Casimir bounds for Mn₈ as an elongated triangular bipyramid

Sites 1…6 are Mn³⁺ (s = 2); sites 7, 8 are Mn²⁺ (s = 5/2). H = Σ J Sᵢ·Sⱼ over 15 bonds (model values, cm⁻¹):
J = 6 on 1–7, 2–7, 3–7, 4–8, 5–8, 6–8
J = 4 on 1–2, 1–3, 1–4, 2–3, 2–5, 3–6, 4–5, 4–6, 5–6
Bound E₀, the lowest of its 562,500 energies, by splitting H into solvable pieces.

Bounds are rounded outwards (lower ones down, upper ones up). Gaps, the slack and its shares come from the printed numbers.

If H is a sum of pieces, E₀ is at least the sum of their lowest eigenvalues. S(A) sums the spins on the sites A, so S(A)² = Σ s(s+1) + 2Σ Sᵢ·Sⱼ. Two such spins of sizes a and b, coupled to c (written a ⊗ b → c), have S(A)·S(B) = [c(c+1) − a(a+1) − b(b+1)]/2. Images are under the 12 symmetries generated by (1 2)(4 5), (2 3)(5 6) and (1 4)(2 5)(3 6)(7 8).

Minimizing each bond, E₀ ≥ −9×4×2×(2 + 1) − 6×6×2×(5/2 + 1) = −468. That would need S₁·S(2,3,4,7) = −3×6 − 7 = −25, below its minimum −19.

A star is a site with some of its neighbours. A linear program shares the couplings among stars:
  2 S₁·S(2,3,4,7) ≥ −2×2×(17/2 + 1) = −38 [6 images]
  4 S₇·S(1,2,3) ≥ −4×(5/2)×(6 + 1) = −70; likewise S₈·S(4,5,6)
Pairs in several pieces get their full J: 2×2 = 4 on 1–2, 1–4; 4 + 2 = 6 on 1–7 (and pairs equivalent by symmetry). So E₀ ≥ −6×38 − 2×70 = −368. No weights do better: ⟨Sᵢ·Sⱼ⟩ = −4 on 1–2, 1–3, 2–3, 4–5, 4–6, 5–6; −31/6 on 1–4, 2–5, 3–6; −35/6 on 1–7, 2–7, 3–7, 4–8, 5–8, 6–8 obeys all such inequalities at this energy. But it makes S(1,2,3,7)² = 26.75 + 2×(−3×4 − 3×35/6) = −32.25, below its minimum 0.75.

Adding triangles and tetrahedra:
  2 S(1,2,3,7)² ≥ 2×(1/2)×(3/2) = 1.5; likewise S(4,5,6,8)²
  2 S₁·S(4,7) ≥ −2×2×(9/2 + 1) = −22; likewise S₂·S(5,7), S₃·S(6,7), S₄·S(1,8), S₅·S(2,8) and S₆·S(3,8)
Pairs in several pieces get their full J: 2×2 = 4 on 1–4; 4 + 2 = 6 on 1–7 (and pairs equivalent by symmetry). Subtract the squares' s(s+1) terms, 12×6 + 4×8.75 = 107. So E₀ ≥ 2×1.5 − 6×22 − 107 = −236. Bicliques such as S(1,2)·S(3,7) gain nothing.

S(A)², S(B)² and S(A)·S(B) commute, so mixed pieces are solvable too, bonded or not:
  0.2 S₁·S(2,3,4,7) + 0.05 S(2,3,4,7)² is least at 2 ⊗ 7/2 → 3/2: 0.2×(−9) + 0.05×15.75 = −1.0125 [6 images]
  −0.3 S₇·S(4,5,6,8) + 0.25 S(4,5,6,8)² is least at 5/2 ⊗ 3/2 → 4: −0.3×3.75 + 0.25×3.75 = −0.1875 [2 images]
  −0.1 S₁·S(5,6,8) + 0.05 S(5,6,8)² is least at 2 ⊗ 3/2 → 7/2: −0.1×3 + 0.05×3.75 = −0.1125 [6 images]
  1.1 S(1,4)·S(7,8) + 1.8 S(1,4)² + 0.1 S(7,8)² is least at 1 ⊗ 5 → 4: 1.1×(−6) + 1.8×2 + 0.1×30 = 0 [3 images]
  3.8 S₇·S(1,2,3) + 1.2 S(1,2,3)² is least at 5/2 ⊗ 3 → 1/2: 3.8×(−10) + 1.2×12 = −23.6 [2 images]
  −0.8 S₇·S(4,5,6) + 0.25 S(4,5,6)² is least at 5/2 ⊗ 4 → 13/2: −0.8×10 + 0.25×20 = −3 [2 images]
Pairs in several pieces get their full J: 2.4 + 2×0.5 + 2×0.2 + 2×0.1 = 4 on 1–2; 3.6 + 2×0.2 = 4 on 1–4; 2×0.1 − 2×0.1 = 0 on 1–5; 3.8 + 1.1 + 0.5 + 0.2 + 4×0.1 = 6 on 1–7; 1.1 + 0.1 − 0.1 − 0.3 − 0.8 = 0 on 1–8; 3×0.2 − 2×0.3 = 0 on 7–8 (and pairs equivalent by symmetry). Subtract the squares' s(s+1) terms, 22.5×6 + 1.7×8.75 = 149.875. So E₀ ≥ −6×1.0125 − 2×0.1875 − 6×0.1125 − 2×23.6 − 2×3 − 149.875 = −210.2.

Any state's mean energy bounds E₀ from above. A collinear state with 3, 4, 5, 7 down frustrates 1–2, 3–7, 4–5, 6–8 and gives −4×30 − 7×16 + 2×16 + 2×30 = −140. In a coupled state Sᵢ acts as gᵢS(A) (projection theorem), with g = 1 at first. Joining A to B adds the energy K times the product S(A)·S(B), where K = Σ J gᵢgⱼ over the bonds between them:
  Align S(2,3) to 4: g = 1/2, inner bonds 4×4 = 16.
  Align S(5,6) to 4: g = 1/2, inner bonds 4×4 = 16.
  S(5,6) with S₈, 4 ⊗ 5/2 → 3/2: product (3.75 − 20 − 8.75)/2 = −12.5, K = 2×6×(1/2) = 6, energy −75; g scales by (20 − 12.5)/3.75 = 2 and −1.
  S(2,3) with S(5,6,8), 4 ⊗ 3/2 → 5/2: product (8.75 − 20 − 3.75)/2 = −7.5, K = 2×4×(1/2) = 4, energy −30; g scales by (20 − 7.5)/8.75 = 10/7 and −3/7.
  S(2,3,5,6,8) with S₇, 5/2 ⊗ 5/2 → 1: product (2 − 8.75 − 8.75)/2 = −7.75, K = 2×6×(5/7) = 60/7, energy −465/7; g scales by 1/2 and 1/2.
  S(2,3,5,6,7,8) with S₄, 1 ⊗ 2 → 3: product (12 − 2 − 6)/2 = 2, K = 2×4×(−3/14) + 6×(3/14) = −3/7, energy −6/7; g scales by (2 + 2)/12 = 1/3 and 2/3.
  S₁ with S(2…8), 2 ⊗ 3 → 1: product (2 − 6 − 12)/2 = −8, K = 2×4×(5/42) + 4×(2/3) + 6×(1/6) = 97/21, energy −776/21.
So E₀ ≤ 2×16 − 75 − 30 − 465/7 − 6/7 − 776/21 = −3722/21, with S = 1.

method | certified E₀ | relative gap to −196.68
15 bonds | ≥ −468.00 | 138%
+ 74 stars | ≥ −368.00 | 87%
+ 10 triangles and tetrahedra | ≥ −236.00 | 20%
+ 9 bicliques | ≥ −236.00 | 20%
21 pieces as above | ≥ −210.20 | 6.9%
best mixed pieces found (0.1 s) | ≥ −209.71 | 6.6%
SDP, ⟨O†O⟩ ≥ 0 for O linear in the spins (6 moments, <0.1 s) | ≥ −222.76 | 13%
SDP, O quadratic (59 moments, <0.1 s) | ≥ −200.31 | 1.8%
collinear | ≤ −140.00 | 29%
coupled | ≤ −177.23 | 9.9%
matrix-product state (80 multiplets kept, S = 0, 1 s) | ≤ −196.68 | 0

Uncertified ⟨Sᵢ·Sⱼ⟩, averaged over images, in the matrix-product state (coupled state in brackets): 0.30 (0.87) on 1–2, −5.05 (−4.28) on 1–4, −3.98 (−4.08) on 1–7. The last split's slack, −196.68 + 210.2 = 13.52, divides among its pieces by how far their means in that state (from unrounded correlations) exceed their minima:
piece | mean | minimum | share with images
1.1 S(1,4)·S(7,8) + 1.8 S(1,4)² + 0.1 S(7,8)² | 1.75 | 0 | 39%
3.8 S₇·S(1,2,3) + 1.2 S(1,2,3)² | −21.6 | −23.6 | 30%
−0.8 S₇·S(4,5,6) + 0.25 S(4,5,6)² | −2.12 | −3 | 13%
0.2 S₁·S(2,3,4,7) + 0.05 S(2,3,4,7)² | −0.87 | −1.0125 | 6%
−0.1 S₁·S(5,6,8) + 0.05 S(5,6,8)² | 0.03 | −0.1125 | 6%
−0.3 S₇·S(4,5,6,8) + 0.25 S(4,5,6,8)² | 0.21 | −0.1875 | 6%